A few dressed operators in place of all of T1 and T2: 9 electrons in 8 orbitals of the radical FC1[CH]N1 with its C2–N bond stretched to 2.20 Å

The radical C₂H₃FN (SMILES FC1[CH]N1, with its heavy atoms numbered from the left), with its C2–N bond stretched from 1.43 to 2.20 Å. Bond lengths in Å: C2–C3 1.37; C3–N 1.28; N–H7 1.02. We keep 9 electrons in 8 atom-centred combinations of ROHF/6-31G orbitals of the doublet, and freeze the other 22. They are 1 = sp(C3→N), 2 = sp(N→C3), 3 = sp(N→H7), 4 = s(H7), 5 = sp(N), 6 = p(C3), 7 = p(N), 8 = p(C2).

H = Σ h_pq E_pq + ½ Σ (pq|rs)(E_pq E_rs − δ_qr E_ps), where E_pq = a_p†a_q + b_p†b_q, and a and b annihilate up and down electrons. Our bounds are for this finite model, defined by these rounded integrals, with h_pq = h_qp, (pq|rs) = (qp|rs) = (rs|pq) and all others zero. Repulsion integrals under 10 were replaced by their mean field. All energies are in millihartree.
h11 = −3883, h22 = −5050, h33 = −4886, h44 = −3182, h55 = −4428, h66 = −3303, h77 = −4486, h88 = −2287, h12 = −652, h13 = −99, h14 = −77, h15 = −98, h23 = −92, h24 = −155, h25 = −131, h34 = −378, h35 = −72, h45 = −133, h67 = −85, h68 = −137, h78 = −59
(11|11) = 822, (11|22) = 578, (11|33) = 434, (11|44) = 288, (11|55) = 391, (11|66) = 631, (11|77) = 430, (11|88) = 307, (22|22) = 997, (22|33) = 768, (22|44) = 399, (22|55) = 648, (22|66) = 422, (22|77) = 715, (22|88) = 247, (33|33) = 943, (33|44) = 522, (33|55) = 646, (33|66) = 337, (33|77) = 702, (33|88) = 212, (44|44) = 796, (44|55) = 365, (44|66) = 245, (44|77) = 401, (44|88) = 159, (55|55) = 756, (55|66) = 314, (55|77) = 625, (55|88) = 225, (66|66) = 635, (66|77) = 347, (66|88) = 320, (77|77) = 697, (77|88) = 222, (88|88) = 590
(12|12) = 16, (15|15) = 15, (16|16) = 75, (23|23) = 75, (25|25) = 48, (27|27) = 78, (34|34) = 16, (35|35) = 55, (37|37) = 70, (57|57) = 75
(11|12) = 31, (11|13) = −28, (11|14) = −16, (11|15) = −53, (11|23) = 13, (11|24) = 19, (11|25) = 18, (11|35) = −31, (11|68) = −11, (22|12) = 17, (22|23) = 14, (22|24) = 33, (22|25) = 30, (22|34) = −29, (22|35) = −37, (22|45) = 24, (22|78) = 18, (33|12) = −12, (33|13) = 33, (33|15) = 23, (33|23) = 30, (33|24) = 15, (33|25) = −34, (33|35) = 46, (33|67) = −18, (33|78) = 16, (44|13) = 19, (44|23) = 24, (44|24) = −15, (44|25) = −28, (44|34) = 33, (44|35) = 29, (44|45) = −38, (55|12) = −12, (55|13) = 22, (55|15) = 37, (55|23) = −59, (55|24) = 24, (55|25) = 16, (55|34) = −22, (55|35) = 19, (55|45) = 30, (55|67) = −15, (55|78) = 14, (66|13) = −22, (66|14) = −11, (66|15) = −38, (66|23) = 10, (66|24) = 13, (66|25) = 16, (66|35) = −21, (66|67) = −12, (77|13) = 17, (77|15) = 17, (77|24) = 19, (77|25) = 16, (77|34) = −14, (77|35) = 21, (77|45) = 15, (77|67) = −12, (77|78) = 15, (88|13) = −14, (88|25) = 15, (88|35) = −16
(12|35) = −10, (13|35) = 12, (15|23) = −12, (15|35) = 12, (16|27) = 22, (16|57) = 11, (23|25) = −25, (23|35) = −11, (23|45) = −11, (24|25) = 10, (25|35) = −33, (25|45) = 10, (27|37) = 34, (27|57) = 40, (37|57) = 36

Can we bound the energy E of the lowest doublet to within 2 with a few well-chosen sums of cubic operators? The variational 2-RDM (two-electron reduced density matrix) lower bound, or bootstrap, is a semidefinite program. Its unknowns are the one- and two-body moments (expectation values), and it minimizes ⟨H⟩ under conditions that the true state meets. The moments that it finds, the minimizer, need not be those of any state. They can be taken real, and averaged over spin rotations and the changes of orbitals' signs that leave H unchanged. For an open shell, averaging over rotations makes the program smaller but the bound weaker. We start with the sum rules ⟨N⟩ = 9, ⟨E_pq N⟩ = 9⟨E_pq⟩ and ⟨S²⟩ = ¾, and with ⟨O†O⟩ ≥ 0 for every O that removes two electrons (the P condition), adds two (Q) or moves one (G). The three-index conditions T1 and T2 are large, so we impose them only on a few chosen operators, such as eigenvectors of their matrices at the current minimizer. Each can give a separate inequality, or a row of a small matrix, which covers their combinations too. At each step we try further conditions, shortlist them by their results, and from that list keep the cheapest that meets the target, or else the cheapest that gains at least nine tenths as much as the best.

For orbital 1, say, α1 = a1†a1, β1 = b1†b1, α1′ = 1 − α1, n1 = E11, m1 = 2 − n1, q1 = n1 − 1, and S1 is its spin. A configuration lists the number of electrons in each orbital. The upper bound comes from a trial state, here the lowest doublet eigenvector, at −22635.53. Its main configurations, with their weights rounded down, are 11112111 18.5%, 11202111 10.9%, 02112111 9.5%, 20112111 5.3%, 02202111 4.9%, 11112021 4.4%. Numbers are computed in floating point unless they are called proved. Proved bounds are rounded outwards. Unproved energies and gains can be off by 1 in their last digit, as we round them so that they add up. Working uses the printed numbers, an expectation value given without working uses the unrounded moments, and a 0 may be a small number rounded.

Step 1. P, Q and G give −22656.16, which leaves a gap of 20.63. We show a few of the moments, rounded, in units of 10⁻³. We mostly pick ones that differ a lot from the trial state's, or that a test below depends on.
moment | meaning | trial state | minimizer
m5 | holes in sp(N) | 5 | 24
S2·S6 | spin correlation of sp(N→C3) and p(C3) | −18 | −31
S4·S8 | spin correlation of s(H7) and p(C2) | −7 | 5
S6·S8 | spin correlation of p(C3) and p(C2) | −239 | −292
S7·S8 | spin correlation of p(N) and p(C2) | 141 | 140
E32 | an electron from sp(N→C3) to sp(N→H7) | 5 | 7
E86 | an electron from p(C3) to p(C2) | 555 | 579
Against the trial state, the minimizer changes the terms of H that move no electrons by −17.2. Among the others, it saves most on moving an electron from p(C3) to p(C2) (−7.1).

Erdahl's T1 condition is ⟨O†O + OO†⟩ ≥ 0 for any sum O of products of three annihilators. The three-body terms cancel. T2 is like T1, but for products of a creator followed by two annihilators.
We count one eigenvector for each spin multiplet, and mark the quartets with a star. T1's lowest eigenvalues are −11*, −8.5, −8.4, −8.2, −7.3, −7.0, −6.8, −6.5, −6.1, −5.7, −5.4, −5.4. T2's lowest eigenvalues are −21*, −18, −17, −14, −14, −14*, −12, −12, −11, −11, −11, −11. The lowest eigenvector of T2 begins 0.52 a6†b7b6 − 0.46 a6†b8b6 − 0.37 a8†b8b7 − 0.37 a7†b8b7 − 0.32 a8†b7b6. These terms carry 86% of its weight, and on their own give ⟨O†O + OO†⟩ = −10.

To find the numbered tests, we scan thousands of simple three-index inequalities at the minimizer, and pick a few that it breaks, favouring short ones with a large estimated gain.

(1) This tests a diagonal element of T1 on p(C3), p(N) and p(C2), with u = a6a7a8, writing (u,v) for ⟨u†v + vu†⟩.
(u,u) = ⟨α6α7α8 + α6′α7′α8′⟩ = ⟨1 − α6 − α7 − α8 + α6α7 + α6α8 + α7α8⟩ = 1000 − 495 − 545 − 471 + 104 + 103 + 294 = −10, which is impossible. The trial state gives 1.

T2′ extends T2 by letting each of its two squares add its own single annihilators, on any of the same orbitals, to O. Three sets in braces give the orbitals for each of O's three factors. Eigenvectors halfway to the trial state are taken at the mean of its moments and the minimizer's.
A condition's cost is its number of Lagrange multipliers: one for an equation or inequality, and r(r + 1)/2 for each spin block with r rows, which makes 6304 for P, Q and G. Its gain is the rise in the bound when we add it and solve again.
condition | cost | gain
lowest T2 eigenvector | 1 | 1.74
(1) alone | 1 | 1.54
10 lowest T1 eigenvectors as separate inequalities | 10 | 3.01
10 lowest T2 eigenvectors as separate inequalities | 10 | 2.91
10 lowest T2 eigenvectors as one matrix | 39 | 3.22
10 lowest T1 eigenvectors as one matrix | 46 | 3.56
10 lowest T1 eigenvectors halfway to the trial state as one matrix | 46 | 4.77
20 lowest T2 eigenvectors as one matrix | 159 | 4.61
20 lowest T1 eigenvectors as one matrix | 191 | 4.86
T2′ on the commutators [H, a_p] | 300 | 0.00
T2 on {6,7,8}†{7,8}{6,7,8} | 345 | 2.48
We keep the 10 lowest T1 eigenvectors halfway to the trial state as one matrix, and the gap falls to 15.86.

Step 2. The unit is now 10⁻⁴.
moment | meaning | trial state | minimizer
S1·S2 | spin correlation of sp(C3→N) and sp(N→C3) | −4092 | −4181
S1·S7 | spin correlation of sp(C3→N) and p(N) | −211 | −330
S4·S8 | spin correlation of s(H7) and p(C2) | −66 | 63
S6·S8 | spin correlation of p(C3) and p(C2) | −2388 | −2716
E86 | an electron from p(C3) to p(C2) | 5549 | 5741

T1's lowest eigenvalues are −74, −57, −57, −56, −52, −50, −45, −45, −41, −41, −39, −36. T2's lowest eigenvalues are −101, −96, −94, −94, −87, −85, −84, −82, −80, −79, −78, −74. The lowest eigenvector of T2 begins 0.32 a6†b8a4 + 0.26 a7†b8a3 − 0.24 b4†b8b6 + 0.23 b7†b8b3 + 0.21 b6†b8b4. These terms carry 32% of its weight, and on their own give ⟨O†O + OO†⟩ = 255, so the small terms are what makes it negative.

(2) This tests the amplitude for moving two electrons from sp(C3→N) and sp(N→C3) to p(C3) and p(N) with the T2 operators u = b7†a1a2, v = b1†a1a6 and w = b2†a2a6.
(u,u) = ⟨α1α2β7′ + α1′α2′β7⟩ = ⟨β7 + α1α2 − α1β7 − α2β7⟩ = 5417 + 9 − 2696 − 2740 = −10, which is already impossible
(v,v) = ⟨α1β1′α6 + α1′β1α6′⟩ = ⟨β1 − α1β1 + α1α6 − β1α6⟩ = 4520 − 1724 + 2200 − 2009 = 2987
(w,w) = ⟨α2β2′α6 + α2′β2α6′⟩ = ⟨β2 − α2β2 + α2α6 − β2α6⟩ = 5485 − 2691 + 2760 − 2968 = 2586
(u,v) = ⟨−a6†b7†b1a2⟩ = −115
(u,w) = ⟨a6†b7†b2a1⟩ = 100
(v,w) = ⟨−a1†b2†b1a2⟩ = −2787
For O = 2u + v + w, (O,O) = 4(−10) + 2987 + 2586 + 4(−115) + 4(100) + 2(−2787) = −101, which is impossible. The trial state gives 49. Mixing in 101/150 ≈ 67% of the trial state would repair it, so alone it can close at most that much of the gap.

To search for good orbitals for a type of condition, we estimate the gains of many choices, solve with up to three of the most promising, and list the best. Other candidates may just take the orbitals of a numbered test. In all we solve with 11 conditions, and list 10.
condition | cost | gain
lowest T2 eigenvector | 1 | 0.66
(2) alone | 1 | 0.35
10 lowest T1 eigenvectors as separate inequalities | 10 | 1.20
10 lowest T2 eigenvectors as separate inequalities | 10 | 1.24
10 lowest T1 eigenvectors as one matrix | 55 | 1.59
10 lowest T1 eigenvectors halfway to the trial state as one matrix | 55 | 2.31
10 lowest T2 eigenvectors as one matrix | 55 | 1.69
10 lowest T2 eigenvectors halfway to the trial state as one matrix | 55 | 3.00
T1 on {8}{1,6,8}{2,7,8} | 88 | 0.50
10 lowest T1 eigenvectors in one matrix with those kept | 191 | 2.14
We keep the 10 lowest T2 eigenvectors halfway to the trial state as one matrix, and the gap falls to 12.86.

Step 3.
moment | meaning | trial state | minimizer
m5 | holes in sp(N) | 45 | 225
S1·S2 | spin correlation of sp(C3→N) and sp(N→C3) | −4092 | −4189
S6·S8 | spin correlation of p(C3) and p(C2) | −2388 | −2731
E86 | an electron from p(C3) to p(C2) | 5549 | 5781
E26E72 | electrons from p(C3) to sp(N→C3) and from sp(N→C3) to p(N) | −3920 | −3743

T1's lowest eigenvalues are −48, −41, −36, −35, −35, −32, −32, −29, −29, −27, −26, −24. T2's lowest eigenvalues are −66, −63, −59, −58, −56, −55, −55, −53, −52, −51, −50, −49. The lowest eigenvector of T2 begins 0.31 a2†b8a8 + 0.18 a6†b7a1 − 0.15 b4†b2b1 − 0.15 a3†b8a7 − 0.15 a2†b3a2. These terms carry 20% of its weight, and on their own give ⟨O†O + OO†⟩ = 326.

(3) This tests the amplitude for moving an electron from p(C3) to p(N) with the T1 operators u = a1a2a6 and v = a1a2a7.
(u,u) = ⟨α1α2α6 + α1′α2′α6′⟩ = ⟨1 − α1 − α2 − α6 + α1α2 + α1α6 + α2α6⟩ = 10000 − 4517 − 5487 − 4959 + 9 + 2192 + 2763 = 1
(v,v) = ⟨α1α2α7 + α1′α2′α7′⟩ = ⟨1 − α1 − α2 − α7 + α1α2 + α1α7 + α2α7⟩ = 10000 − 4517 − 5487 − 5416 + 9 + 2473 + 2934 = −4, which is already impossible
(u,v) = ⟨−a7†a6 + a7†a6α1 + a7†a6α2⟩ = −3462 + 1566 + 1887 = −9
For O = u + v, (O,O) = 1 + (−4) + 2(−9) = −21, which is impossible. The trial state gives 18.6. So alone it can close at most 21/39.6 ≈ 53% of the gap.

We solve with 12 conditions, and list 11.
condition | cost | gain
(3) alone | 1 | 0.06
10 lowest T1 eigenvectors as separate inequalities | 10 | 0.98
10 lowest T2 eigenvectors as separate inequalities | 10 | 0.91
10 lowest T1 eigenvectors as one matrix | 55 | 1.16
10 lowest T2 eigenvectors as one matrix | 55 | 1.31
10 lowest T2 eigenvectors halfway to the trial state as one matrix | 55 | 2.44
20 lowest T1 eigenvectors as one matrix | 159 | 2.16
T2 on {1,2}†{1,2}{6,7} | 172 | 0.27
10 lowest T1 eigenvectors in one matrix with those kept | 191 | 1.47
10 lowest T2 eigenvectors in one matrix with those kept | 210 | 1.61
T2′ on the commutators [H, a_p] | 300 | 0.00
We keep the 10 lowest T2 eigenvectors halfway to the trial state as one matrix, and the gap falls to 10.42.

Step 4. The unit is now 10⁻⁵.
moment | meaning | trial state | minimizer
m5 | holes in sp(N) | 454 | 2683
S1·S2 | spin correlation of sp(C3→N) and sp(N→C3) | −40922 | −41593
S2·S6 | spin correlation of sp(N→C3) and p(C3) | −1811 | −3092
S6·S8 | spin correlation of p(C3) and p(C2) | −23881 | −27206
E86 | an electron from p(C3) to p(C2) | 55486 | 57595
Against the trial state, the minimizer changes the terms of H that move no electrons by −11.3. Among the others, it saves most on moving an electron from p(C3) to p(C2) (−6.2).

T1's lowest eigenvalues are −358, −316, −276, −272, −252, −227, −223, −205, −201, −198, −195, −183. T2's lowest eigenvalues are −517, −481, −450, −444, −434, −419, −401, −397, −392, −387*, −382, −372. The lowest eigenvector of T2 begins 0.17 b8†b7b1 + 0.17 b7†b8b3 + 0.17 b7†b6b2 − 0.16 b8†b7b4 + 0.15 a4†b8a8. These terms carry 13% of its weight, and on their own give ⟨O†O + OO†⟩ = 3163.

(4) This tests the spins and occupations of sp(C3→N), sp(N→C3) and p(C3) with the T2 operators u = b2†a1a2 and v = b6†a1a6.
(u,u) = ⟨α1α2β2′ + α1′α2′β2⟩ = ⟨β2 + α1α2 − α1β2 − α2β2⟩ = 55015 + 114 − 27842 − 27202 = 85
(v,v) = ⟨α1α6β6′ + α1′α6′β6⟩ = ⟨β6 + α1α6 − α1β6 − α6β6⟩ = 49784 + 22021 − 20142 − 17005 = 34658
(u,v) = ⟨−a2†b6†b2a6⟩ = −2062
For O = 17u + v, (O,O) = 289(85) + 34658 + 34(−2062) = −10885, which is impossible. The trial state gives 43700.

We solve with 11 conditions, and list 10.
condition | cost | gain
lowest T1 eigenvector | 1 | 0.08
lowest T2 eigenvector | 1 | 0.14
(4) with any coefficients | 3 | 0.03
10 lowest T1 eigenvectors as separate inequalities | 10 | 0.60
10 lowest T2 eigenvectors as separate inequalities | 10 | 0.46
10 lowest T2 eigenvectors as one matrix | 46 | 0.58
10 lowest T1 eigenvectors as one matrix | 55 | 0.89
10 lowest T1 eigenvectors in one matrix with those kept | 191 | 1.05
T2 on {1,2}†{2,7}{1,5,7} | 308 | 0.14
10 lowest T2 eigenvectors in one matrix with those kept | 436 | 1.20
We keep the 10 lowest T2 eigenvectors in one matrix with those kept, and the gap falls to 9.22.

Step 5. The unit is now 10⁻⁴.
moment | meaning | trial state | minimizer
m5 | holes in sp(N) | 45 | 208
q2m5 | excess electrons in sp(N→C3) times holes in sp(N) | 18 | 50
S1·S2 | spin correlation of sp(C3→N) and sp(N→C3) | −4092 | −4145
S2·S6 | spin correlation of sp(N→C3) and p(C3) | −181 | −273
E32 | an electron from sp(N→C3) to sp(N→H7) | 51 | 62

T1's lowest eigenvalues are −25, −25, −22, −21, −21, −19*, −18, −17*, −17, −16, −15*, −14. T2's lowest eigenvalues are −35, −33, −29, −28, −27, −27, −26, −25, −25, −25, −24, −24*. The lowest eigenvector of T2 begins 0.48 b8†b4b3 + 0.29 b6†b4b3 + 0.27 a8†b4a3 + 0.21 a8†a4b3 − 0.17 b6†b2b1. These terms carry 46% of its weight, and on their own give ⟨O†O + OO†⟩ = 6.

(5) This tests a diagonal element of T1 on sp(C3→N), sp(N→C3) and sp(N), with u = a1a2a5.
(u,u) = ⟨α1α2α5 + α1′α2′α5′⟩ = ⟨α5′ + α1α2 − α1α5′ − α2α5′⟩ = 104 + 11 − 56 − 67 = −8, which is impossible. The trial state gives 11.9. So alone it can close at most 8/19.9 ≈ 40% of the gap.

We solve with 11 conditions, and list 10.
condition | cost | gain
lowest T1 eigenvector | 1 | 0.17
(5) alone | 1 | 0.04
10 lowest T1 eigenvectors as separate inequalities | 10 | 0.81
10 lowest T2 eigenvectors as separate inequalities | 10 | 0.68
10 lowest T1 eigenvectors as one matrix | 39 | 0.91
10 lowest T2 eigenvectors as one matrix | 55 | 0.90
T1 on {1}{2,5}{2,6,7} | 81 | 0.09
10 lowest T1 eigenvectors in one matrix with those kept | 159 | 1.03
20 lowest T2 eigenvectors as one matrix | 159 | 1.28
10 lowest T2 eigenvectors in one matrix with those kept | 781 | 1.24
We keep the 20 lowest T2 eigenvectors as one matrix, and the gap falls to 7.94.

Step 6.
moment | meaning | trial state | minimizer
m5 | holes in sp(N) | 45 | 175
q7 | excess electrons in p(N) | 810 | 948
S4·S7 | spin correlation of s(H7) and p(N) | −221 | −291
E25 | an electron from sp(N) to sp(N→C3) | 44 | 66
E35 | an electron from sp(N) to sp(N→H7) | −170 | −150

T1's lowest eigenvalues are −20, −18, −17, −16, −16, −14, −12, −12, −11, −9.8, −9.3*, −9.0. T2's lowest eigenvalues are −31, −29, −26, −25, −24, −23, −21, −20*, −20, −20, −19, −18. The lowest eigenvector of T2 begins 0.45 b8†b4b3 + 0.33 b6†b4b3 + 0.25 a8†b4a3 − 0.23 b7†b4b3 + 0.20 a8†a4b3. These terms carry 47% of its weight, and on their own give ⟨O†O + OO†⟩ = 5.

We solve with 10 conditions, and list 9.
condition | cost | gain
lowest T2 eigenvector | 1 | 0.08
10 lowest T1 eigenvectors as separate inequalities | 10 | 0.41
10 lowest T2 eigenvectors as separate inequalities | 10 | 0.31
20 lowest T1 eigenvectors as separate inequalities | 20 | 0.44
10 lowest T2 eigenvectors as one matrix | 46 | 0.34
10 lowest T1 eigenvectors as one matrix | 55 | 0.53
10 lowest T1 eigenvectors in one matrix with those kept | 191 | 0.65
T1 on {1}{2,3,5}{1,2,3,5,6} | 192 | 0.07
10 lowest T2 eigenvectors in one matrix with those kept | 1555 | 1.12
We keep the 10 lowest T2 eigenvectors in one matrix with those kept, and the gap falls to 6.82.

We stop here, at our limit of six steps.

These six additions cost 2306, and fall short of the target. Leaving out each addition in turn would lose 0.47, 0.00, 0.00, 0.00, 0.00 and 1.12. For comparison, P, Q and G would leave 7.64 with all of T1 at a cost of 15792, or 0.59 with all of T2′ at a cost of 164856.

For the member of the multiplet with Sz = S, which S₊ annihilates, instead of the average over rotations, P, Q and G alone would cost 18200 and leave an energy gap of 11.84.

For the conditions that we kept, the Lagrange multipliers write H as a constant plus terms with nonnegative expectation values (a sum-of-squares certificate, too long to print). Rounding them and the trial state, checking in exact arithmetic and rounding the result outwards proves −22642.36 ≤ E ≤ −22635.53.
Evaluating the certificate in the trial state shows where the remaining gap is, rounded so as to add up: 0.15 in P, 0.71 in Q, 1.79 in G, 0.47 in step 1's addition, 0.05 in step 5's addition and 3.65 in step 6's addition. The other conditions have under 0.01 each.